How low can the energy of CHI₃ go?

166 nonrelativistic electrons move in the continuum among 5 fixed point nuclei: three of charge 53, one of charge 6 and one of charge 1. All Coulomb terms are included. E is the infimum of the ground-state energy, in hartrees, over all positions of the nuclei. Bound it by hand.

Final and intermediate bounds are rounded outwards (lower ones down, upper ones up) unless marked ≈, with the constant K rounded down. Gaps come from the printed bounds.

1. The united atom. Drop every repulsion, and give a nucleus of charge Z the share Z/166 of the kinetic energy. The Hamiltonian becomes an average of bare atoms of charge 166, whose shells fill as 2, 8, 18, 32, 50, 56:
E ≥ −13778·(2 + 8/4 + 18/9 + 32/16 + 50/25 + 56/36) = −1432912/9 ≥ −159220.

2. The nearest nucleus. The potential is linear in each nuclear charge, so at worst each is 0 or 53. By Baxter's inequality the whole potential energy is at least −Σ 107/dᵢ, where dᵢ is electron i's distance from the nearest nucleus. The kinetic energy at density ρ is at least K∫ρ^(5/3) (Lieb–Thirring), with K = 2.23 (Frank, Hundertmark, Jex and Nam), and Kρ^(5/3) − Wρ ≥ −cW₊^(5/2) with c = 0.4(0.6/K)^(3/2). Here c ≤ 0.0559. For W = 107/d − 107/0.2, ∫W₊^(5/2) ≤ 5·(5π²/4)·107^(5/2)·√0.2 ≤ 3268000, so
E ≥ −0.0559·3268000 − 166·107/0.2 ≥ −271500.

3. Teller's theorem. By Lieb and Oxford, Σ 1/rᵢⱼ averages at least the Hartree energy D less 1.68∫ρ^(4/3). Since 1.68ρ^(4/3) ≤ 0.09ρ^(5/3) + 0.84²ρ/0.09, that costs 0.84²·166/0.09 ≤ 1302 and leaves K = 2.14, with c ≤ 0.0594. What remains is a Thomas–Fermi functional, in which atoms never bind, so each nucleus can be treated alone. The tangent to D at a cloud that screens Z/r to W = Z/(r(1 + ar)²) costs 0.4Z²a, and ∫W^(5/2) = (35π²/32)Z^(5/2)/√a.
I, with a = 3.2: 0.4·53²·3.2 + 0.0594·(35π²/32)·53^(5/2)/√3.2 ≤ 10930
C, with a = 1.6: 0.4·6²·1.6 + 0.0594·(35π²/32)·6^(5/2)/√1.6 ≤ 67.75
H, with a = 0.86: 0.4·1²·0.86 + 0.0594·(35π²/32)·1^(5/2)/√0.86 ≤ 1.036
So E ≥ −3·10930 − 67.75 − 1.036 − 1302 ≥ −34170.

4. Separate atoms as the trial state. For this bound, take the fillings 1s² 2p⁶ 2s² 3d¹⁰ 3s² 3p⁶ 4f¹⁴ 4s² 4p⁶ 4d³ and 1s² 2p⁴, which needn't be the atom's own. Average over determinants and drop exchange. By Newton's theorem each pair repels by at most ⟨1/r⟩ of its later member, so each subshell sees a point charge Z* and can be hydrogenic. Within a nodeless one there is a further factor 1 − C(4n, 2n)/16ⁿ, at most 5/8 for 1s, 0.73 for 2p, 0.78 for 3d and 0.81 for 4f. Some combination of hydrogenic 3d and 4d is orthogonal to the 3d already chosen, and serves as 4d with energy at most −Z*²/32; likewise for 2s, 3s, 3p, 4s and 4p.
I 1s²: Z* = 53 − 5/16 = 52.6875, energy −2·52.6875²/2 ≤ −2775
I 2p⁶: Z* = 53 − 2 − 2.5·0.73 = 49.175, energy −6·49.175²/8 ≤ −1813
I 2s²: Z* = 53 − 8 − 0.5 = 44.5, energy −2·44.5²/8 ≤ −495
I 3d¹⁰: Z* = 53 − 10 − 4.5·0.78 = 39.49, energy −10·39.49²/18 ≤ −866
I 3s²: Z* = 53 − 20 − 0.5 = 32.5, energy −2·32.5²/18 ≤ −117
I 3p⁶: Z* = 53 − 22 − 2.5 = 28.5, energy −6·28.5²/18 ≤ −270
I 4f¹⁴: Z* = 53 − 28 − 6.5·0.81 = 19.735, energy −14·19.735²/32 ≤ −170
I 4s²: Z* = 53 − 42 − 0.5 = 10.5, energy −2·10.5²/32 ≤ −6.8
I 4p⁶: Z* = 53 − 44 − 2.5 = 6.5, energy −6·6.5²/32 ≤ −7.9
I 4d³: Z* = 53 − 50 − 1 = 2, energy −3·2²/32 ≤ −0.37
C 1s²: Z* = 6 − 5/16 = 5.6875, energy −2·5.6875²/2 ≤ −32.34
C 2p⁴: Z* = 6 − 2 − 1.5·0.73 = 2.905, energy −4·2.905²/8 ≤ −4.21
A hydrogen atom has −1/2.
Adding the atoms, E ≤ −3·6521.07 − 36.55 − 1/2 ≤ −19600.

Result: −34170 ≤ E ≤ −19600. Relative to the trial state's total binding, 19600, the gaps are 712% (united atom), 1285% (Baxter and Lieb–Thirring) and 74.3% (Teller). Step 1 isn't extensive: for 2 copies of CHI₃ the united atom gives −55112·(2 + 8/4 + 18/9 + 32/16 + 50/25 + 72/36 + 98/49 + 52/64) ≈ −816300, below step 2's −543000.